Counting the levels of the Hulthén potential

In the continuum in three dimensions, H = −½∇² + V(r) in atomic units, with V(r) = −0.01/(e^(0.01r) − 1). For E = −0.002, −0.007 and −0.02, limit the number N(ℓ) of levels below E with angular momentum ℓ, and the total Σ(2ℓ + 1)N(ℓ).

Limits and their constants are rounded outwards to the digits shown (lower ones down, upper ones up), before being turned into whole counts. The tables' limits and the percentages come from the printed numbers.

In t = ln r, N(ℓ) counts the levels of −d²/dt² − q below −λ², where λ = ℓ + ½ and q = r²(E − V)/0.5. At E = −0.002, q = 0.004r²(5/(e^(0.01r) − 1) − 1), which peaks at r ≈ 84 and vanishes at 179. As q ≤ 78.99 ≤ 9.5², only ℓ ≤ 8 can count (Hardy). Each nodal interval needs its own share of ∫q₊^p dt, where q₊ = max(q, 0) (Bargmann for p = 1, otherwise Glaser–Martin–Grosse–Thirring):
∫q₊ dt ≈ 164.61, times 1/2, gives N ≤ 82.31/λ
∫q₊² dt ≈ 8737.5, times 3/16, gives N ≤ 1639/λ³
∫q₊⁴ dt ≈ 3.7575×10⁷, times 945/8192, gives N ≤ 4335000/λ⁷
∫√q₊ dt ≈ 28.800, times 2/π, gives N ≤ 18.34, as V is monotonic (Calogero–Cohn)
Solvable wells in t, with y ∝ r^b, give both limits. Morse's c + A(2y − y²) has ⌈(√A − √(λ² − c))/|b| − ½⌉ levels. Pöschl and Teller's c + Ay/(1 + y)² has ⌈(√(A + b²/4) − 2√(λ² − c))/b − ½⌉ levels. A negative count means none. Interval arithmetic proves:
(a) Aimed at ℓ = 0, y = r/84 allows q ≥ 78(2y − y²), so N ≥ ⌈8.331 − λ⌉.
(b) Aimed at ℓ = 6, y = (r/74)^(5/2) allows q ≤ 28.73 + 224y/(1 + y)², so N ≤ ⌈5.508 − 4√(λ² − 28.73)/5⌉ for λ² > 28.73.
(c) Aimed at ℓ = 0, y = (r/84)^(3/4) allows q ≤ 80(2y − y²), so N ≤ ⌈11.426 − 4λ/3⌉.
The table has the three integral limits that depend on λ, which are to be rounded down, and the lettered ones, which are to be rounded up. Then come the range that all the limits prove, Calogero and Cohn's included, and the true N from a validated node count.
ℓ | p=1 | p=2 | p=4 | (a) | (b) | (c) | proved | N
0 | 164.7 | 13200 | 555000000 | 7.83 | none | 10.76 | 8–11 | 9
1 | 54.9 | 486 | 254000 | 6.83 | none | 9.43 | 7–10 | 8
2 | 32.93 | 105 | 7110 | 5.83 | none | 8.10 | 6–9 | 7
3 | 23.6 | 38.3 | 674 | 4.83 | none | 6.76 | 5–7 | 6
4 | 18.3 | 17.99 | 117 | 3.83 | none | 5.43 | 4–6 | 5
5 | 14.97 | 9.86 | 28.5 | 2.83 | 4.53 | 4.10 | 3–5 | 4
6 | 12.7 | 5.97 | 8.85 | 1.83 | 2.57 | 2.76 | 2–3 | 3
7 | 10.98 | 3.89 | 3.25 | 0.83 | 1.32 | 1.43 | 1–2 | 1
8 | 9.69 | 2.67 | 1.36 | −0.17 | 0.24 | 0.10 | 0–1 | 0
The total, 253, is bracketed by 8 + 21 + 30 + 35 + 36 + 33 + 26 + 15 = 204 and 11 + 30 + 45 + 49 + 54 + 55 + 39 + 30 + 17 = 330. For ℓ ≤ 8, Bargmann alone allows 1422, and all the integrals 667. Numerically, as λ rises from ½, N drops at λ ≈ 0.67, 1.66, 2.64, 3.62, 4.59, 5.56, 6.52, 7.47 and 8.42. These have Σλ ≈ 41.15 and Σλ³ ≈ 1630, which are 50% and 99% of their Lieb–Thirring limits, 82.31 and 1639.

At E = −0.007, q = 0.002r²(10/(e^(0.01r) − 1) − 7), which peaks at r ≈ 44 and vanishes at 88.7. As q ≤ 42.96 ≤ 7.5², only ℓ ≤ 6 can count. The integrals are about 86.835, 2491.9, 3157200 and 20.756, so N ≤ 43.42/λ, 467.3/λ³, 364300/λ⁷ and 13.22.
(a) Aimed at ℓ = 0, y = r/44 allows q ≥ 42(2y − y²), so N ≥ ⌈5.980 − λ⌉.
(b) Aimed at ℓ = 4, y = (r/37)^(5/2) allows q ≤ 13.37 + 136y/(1 + y)², so N ≤ ⌈4.192 − 4√(λ² − 13.37)/5⌉ for λ² > 13.37.
(c) Aimed at ℓ = 0, y = r/71 allows q ≤ 0.02 + 70(2y − y²), so N ≤ ⌈7.867 − √(λ² − 0.02)⌉.
ℓ | p=1 | p=2 | p=4 | (a) | (b) | (c) | proved | N
0 | 86.9 | 3740 | 46700000 | 5.48 | none | 7.39 | 6–8 | 6
1 | 28.95 | 139 | 21400 | 4.48 | none | 6.38 | 5–7 | 5
2 | 17.4 | 29.91 | 597 | 3.48 | none | 5.38 | 4–6 | 4
3 | 12.5 | 10.9 | 56.7 | 2.48 | none | 4.37 | 3–5 | 3
4 | 9.65 | 5.13 | 9.75 | 1.48 | 2.10 | 3.37 | 2–3 | 2
5 | 7.90 | 2.81 | 2.40 | 0.48 | 0.91 | 2.37 | 1 | 1
6 | 6.68 | 1.71 | 0.75 | −0.52 | −0.10 | 1.37 | 0 | 0
The total, 91, is bracketed by 6 + 15 + 20 + 21 + 18 + 11 = 91 and 8 + 21 + 30 + 35 + 27 + 11 = 132.

At E = −0.02, q = 0.02r²(1/(e^(0.01r) − 1) − 2), which peaks at r ≈ 20 and vanishes at 40.5. As q ≤ 20.14 ≤ 4.5², only ℓ ≤ 3 can count. The integrals are about 40.362, 542.05, 150740 and 14.121, so N ≤ 20.19/λ, 101.7/λ³, 17390/λ⁷ and 8.99.
(a) Aimed at ℓ = 0, y = r/20 allows q ≥ 20(2y − y²), so N ≥ ⌈3.972 − λ⌉.
(b) Aimed at ℓ = 2, y = r/22 allows q ≤ 1.77 + 19(2y − y²), so N ≤ ⌈3.859 − √(λ² − 1.77)⌉ for λ² > 1.77.
(c) Aimed at ℓ = 0, y = r/24 allows q ≤ 0.18 + 23(2y − y²), so N ≤ ⌈4.296 − √(λ² − 0.18)⌉.
ℓ | p=1 | p=2 | p=4 | (a) | (b) | (c) | proved | N
0 | 40.4 | 814 | 2230000 | 3.47 | none | 4.04 | 4–5 | 4
1 | 13.5 | 30.2 | 1020 | 2.47 | 3.17 | 2.86 | 3 | 3
2 | 8.08 | 6.51 | 28.5 | 1.47 | 1.75 | 1.84 | 2 | 2
3 | 5.77 | 2.38 | 2.71 | 0.47 | 0.63 | 0.83 | 1 | 1
The total, 30, is bracketed by 4 + 9 + 10 + 7 = 30 and 5 + 9 + 10 + 7 = 31.